Moment bounds for a linear bridge between formally t₂g³ and t₂g⁴ ions

The cluster has eight orbitals and 11 electrons, with model parameters in eV:
- ions A and B: orbitals xz, yz and xy at ε = −21, with xz raised by 0.3; U = 8, J = 1
- ligand L: orbitals x and y at ε = −6; U = 4, J = 1.2
Each atom has Σ εᵢnᵢ + U Σ nᵢ↑nᵢ↓, plus Kanamori's (U − 5J/2)nᵢnⱼ − 2J Sᵢ·Sⱼ + J(c†ᵢ↑c†ᵢ↓cⱼ↓cⱼ↑ + h.c.) for each pair of its orbitals. The hopping −t Σσ (c†ᵢσ cⱼσ + h.c.) has t = 0.5 for A(xz)–L(x), A(yz)–L(y), B(xz)–L(x) and B(yz)–L(y).

E(S) is this finite model's lowest energy with total spin S, measured from −109.4 eV, the rounded minimum without hopping. Do high-degree operators on single atoms or bilinears between atoms give the better lower bound?

Bounds are rounded outwards (lower ones down, upper ones up). Gaps and percentages come from the printed numbers, and those marked ≤ are rounded up.

Writing n(s) for n electrons with spin s, the interacting atoms have these lowest energies at and near their fillings:
- A and B: 3(1/2) at −44.744; 3(3/2) at −47.7; 4(0) at −46.825; 4(1) at −48.7; 5(1/2) at −44.7
- L: 1(1/2) at −6; 2(0) at −9.2; 2(1) at −11.6; 3(1/2) at −12; 4(0) at −12

Without hopping, a lowest state has 4(1) on A, 3(1/2) on L and 4(1) on B, at −48.7 − 12 − 48.7. With it, numerical eigenvectors give E(1/2) ≤ −0.50940, E(3/2) ≤ −0.54248 and E(5/2) ≤ −0.56901. For certified lower bounds we minimize ⟨H⟩ over symmetric moments that make ⟨X†Y⟩ positive semidefinite for X and Y in one list for the whole cluster, in a state annihilated by Σnᵢ − 11, by the total Sᶻ − S and S⁺, and by operators that lead to an impossible sector. The list always has 1, c, c† and the bilinears within each atom.

One route adds the bilinears between atoms, which gives the D, Q and G conditions. The other makes each interacting atom's density matrix positive, and adds the spin-½ parts of its cubic operators c†cc and quintic ones c†c†ccc, with adjoints, in which just one orbital, a hopping one, appears an odd number of times. For example, with A's orbitals numbered in order, the commutator of c₁↑ with that atom's energy is −20.7c₁↑ + 8n₁↓c₁↑ + 5n₂↑c₁↑ + 6n₂↓c₁↑ − S⁻₂c₁↓ + c†₁↓c₂↓c₂↑ + 5n₃↑c₁↑ + 6n₃↓c₁↑ − S⁻₃c₁↓ + c†₁↓c₃↓c₃↑. Spin dressing adds Sᶻc↑ + S⁻c↓, with an ion's spin and another atom's hopping electron.

constraints | moments for each S | seconds | E(1/2) ≥ | E(3/2) ≥ | E(5/2) ≥ | gap/|E(5/2)|
atomic density matrices | 213, 213, 213 | 0.6 | −2.450 | −2.001 | −1.273 | 124%
those + cubic | 509, 509, 509 | 2.5 | −1.214 | −1.032 | −0.6058 | 6.5%
those + cubic + quintic | 2689, 2689, 2689 | 250 | −0.872 | −0.819 | −0.5968 | 4.9%
DQG | 366, 366, 366 | 1.4 | −0.894 | −0.806 | −0.5709 | 0.33%
DQG + atomic density matrices | 431, 431, 431 | 4.0 | −0.852 | −0.739 | −0.5709 | 0.33%
both routes | 2835, 2835, 2835 | 298 | −0.788 | −0.666 | −0.56902 | ≤0.01%
both + spin dressing | 3242, 3242, 3242 | 546 | −0.615 | −0.6137 | −0.56902 | ≤0.01%

For the sextet, which hopping takes down to −0.569 eV, the atomic route leaves 15 times the gap that DQG does. The trial states put the quartet 26.53 meV above the sextet, but the best bracket on E(3/2) is 71.22 meV wide, so the table doesn't prove that order. These are some uncertified optimal moments for S = 5/2, each rounded on its own, where a hop is Σσ (c†c + h.c.).

mean of | first row | with cubic | DQG | last row | trial state, symmetrized
electrons in A(xz) | 1.224 | 1.151 | 1.083 | 1.077 | 1.077
electrons in A(yz) | 1.400 | 1.531 | 1.810 | 1.816 | 1.816
electrons in A(xy) | 1.376 | 1.220 | 1.000 | 1.000 | 1.000
electrons in L(x) | 1.553 | 1.747 | 1.843 | 1.845 | 1.845
electrons in L(y) | 1.447 | 1.450 | 1.371 | 1.369 | 1.369
spin squared on A | 2.000 | 2.178 | 2.193 | 2.193 | 2.193
hop A(xz)–L(x) | 0.703 | 0.456 | 0.365 | 0.361 | 0.361
hop A(yz)–L(y) | 0.703 | 0.588 | 0.595 | 0.595 | 0.595
spin product of A and B | 1.000 | 1.111 | 1.106 | 1.106 | 1.106

Scaling every hopping changes the comparison as follows.

S | factor | E(S) ≤ | with cubic | gap | DQG | gap
1/2 | 0.25 | −0.0304 | −0.138 | 354% | −0.284 | 834%
1/2 | 0.5 | −0.1286 | −0.459 | 257% | −0.393 | 206%
1/2 | 2 | −1.7232 | −2.853 | 66% | −2.188 | 27%
1/2 | 4 | −5.1793 | −6.626 | 28% | −5.664 | 9.4%
3/2 | 0.25 | −0.0347 | −0.1179 | 240% | −0.283 | 716%
3/2 | 0.5 | −0.1443 | −0.384 | 166% | −0.381 | 164%
3/2 | 2 | −1.6582 | −2.528 | 52% | −1.987 | 20%
3/2 | 4 | −4.6161 | −5.932 | 29% | −4.934 | 6.9%
5/2 | 0.25 | −0.038912 | −0.0419 | 7.7% | −0.038914 | ≤0.01%
5/2 | 0.5 | −0.15866 | −0.1699 | 7.1% | −0.15871 | 0.032%
5/2 | 2 | −1.6494 | −1.790 | 8.5% | −1.6530 | 0.22%
5/2 | 4 | −4.1454 | −4.413 | 6.5% | −4.1473 | 0.046%